Six quantum particles joined as a tree with four leaves: bounds from springs

Six distinguishable particles of mass 1, except that number 3 has mass 10, move in the one-dimensional continuum at zero total momentum. They are bonded along 12, 23, 25, 26, 34, and H = Σpᵢ²/2mᵢ + Σ_bonds v(r), with ħ = 1. Bound the ground-state energy E for v = ln r and v = r.

Bounds are rounded outwards (lower ones down, upper ones up), and the constants in their formulas in the safe direction. Percentages come from the printed numbers.

If the kinetic energy is at least Σap², with each p conjugate to its bond, then E is at least the sum of the lowest levels e(a) of ap² + v. The naive split divides each particle's 1/2m equally among its bonds. Any springs kr²/2 on the bonds give a split that wastes nothing: if their ground state has ⟨r²⟩ = (1/2)D on a bond, then a = kD²/2 and p = Σₗ⟨rₗ·r⟩pₗ/⟨r²⟩ (optimized Hall–Post). In the tables D, a and e are rounded down in turn, and sums count each bond of a row. For k = 1 the normal modes' z = ω² solve (z − 1)²(10z³ − 62z² + 70z − 15) = 0, and are 0.281, 1, 1, 1.11, 4.81, so Σω = ΣD ≈ 5.777.
bonds | naive a | D | a
12, 25, 26 | 1/2 + 1/8 = 5/8 | 1.29884 | 0.84349
23 | 1/8 + 1/40 = 3/20 | 0.83287 | 0.34683
34 | 1/40 + 1/2 = 21/40 | 1.04716 | 0.54827

For v = ln r, scaling gives e(a) ≥ −0.529838 + (ln a)/2. The best springs obey k ∝ 1/D, solved by iteration (0.05 s) and rounded.
bond | naive e | e at k = 1 | tuned k | D | a | e
12 (×3) | −0.7649 | −0.6150 | 0.48 | 1.84330 | 0.81546 | −0.6319
23 | −1.4784 | −1.0593 | 1 | 0.88719 | 0.39355 | −0.9962
34 | −0.8521 | −0.8304 | 0.72 | 1.23378 | 0.54799 | −0.8306
Summing over bonds gives E ≥ −4.6252 (naive), −3.7347 (k = 1) and −3.7225 (tuned k). Parabolas α + 5.1 kr²/2 that touch v lie above it, so envelope theory gives Σα + (1/2)Σω ≤ −5.3078 + 2.2150 × √5.1, and E ≤ −0.3056. A Gaussian with variances sD has ⟨H⟩ ≤ 0.55374/s + 2.5 ln s − 2.2133, so E ≤ −3.4816 at s = 0.221. Write it as exp(−ρ²/4s). Any function of this hyperradius ρ sees at most −0.44300∇² + 5 ln ρ − 5.7040 in 5 dimensions, the operator that reproduces those terms, so E ≤ −3.5573. On a tree, a product of two-body ground states has no cross terms, so E ≤ 3 e(1) + 2 e(11/20) ≤ −3.2470, as e(1) ≤ −0.529837. A sum of 50 Gaussians reaches −3.6858 (12 s).
Thus −3.7225 ≤ E ≤ −3.6858. Relative to ⟨T⟩ = 2.5, the three splits fall short by 38%, 2.0% and 1.5%, and the envelope misses by 135%. Tuning the springs closes 25% of the gap left at k = 1.

For v = r, scaling gives e(a) ≥ 1.01879 a^(1/3). The best springs obey k ∝ 1/√D, solved by iteration (0.04 s) and rounded.
bond | naive e | e at k = 1 | tuned k | D | a | e
12 (×3) | 0.8710 | 0.96259 | 0.76 | 1.48153 | 0.83407 | 0.95900
23 | 0.5413 | 0.71579 | 1 | 0.85333 | 0.36408 | 0.72747
34 | 0.8218 | 0.83384 | 0.87 | 1.12255 | 0.54815 | 0.83377
Summing over bonds gives E ≥ 3.9761 (naive), 4.43740 (k = 1) and 4.43824 (tuned k). Parabolas α + 1.76 kr²/2 that touch v lie above it, so envelope theory gives Σα + (1/2)Σω ≤ 1.7321 + 2.6040 × √1.76, and E ≤ 5.1867. A Gaussian with variances sD has ⟨H⟩ ≤ 0.65099/s + 4.4960 √s, so E ≤ 4.4619 at s = 0.438. Functions of its hyperradius see at most −0.52080∇² + 2.1131 ρ in 5 dimensions, so E ≤ 4.4532. On a tree, a product of two-body ground states has no cross terms, so E ≤ 3 e(1) + 2 e(11/20) ≤ 4.7259, as e(1) ≤ 1.0188. A sum of 50 Gaussians reaches 4.4415 (13 s).
Thus 4.43824 ≤ E ≤ 4.4415. Relative to the best upper bound, the three splits fall short by 10%, 0.092% and 0.073%, and the envelope misses by 17%. Tuning the springs closes 20% of the gap left at k = 1.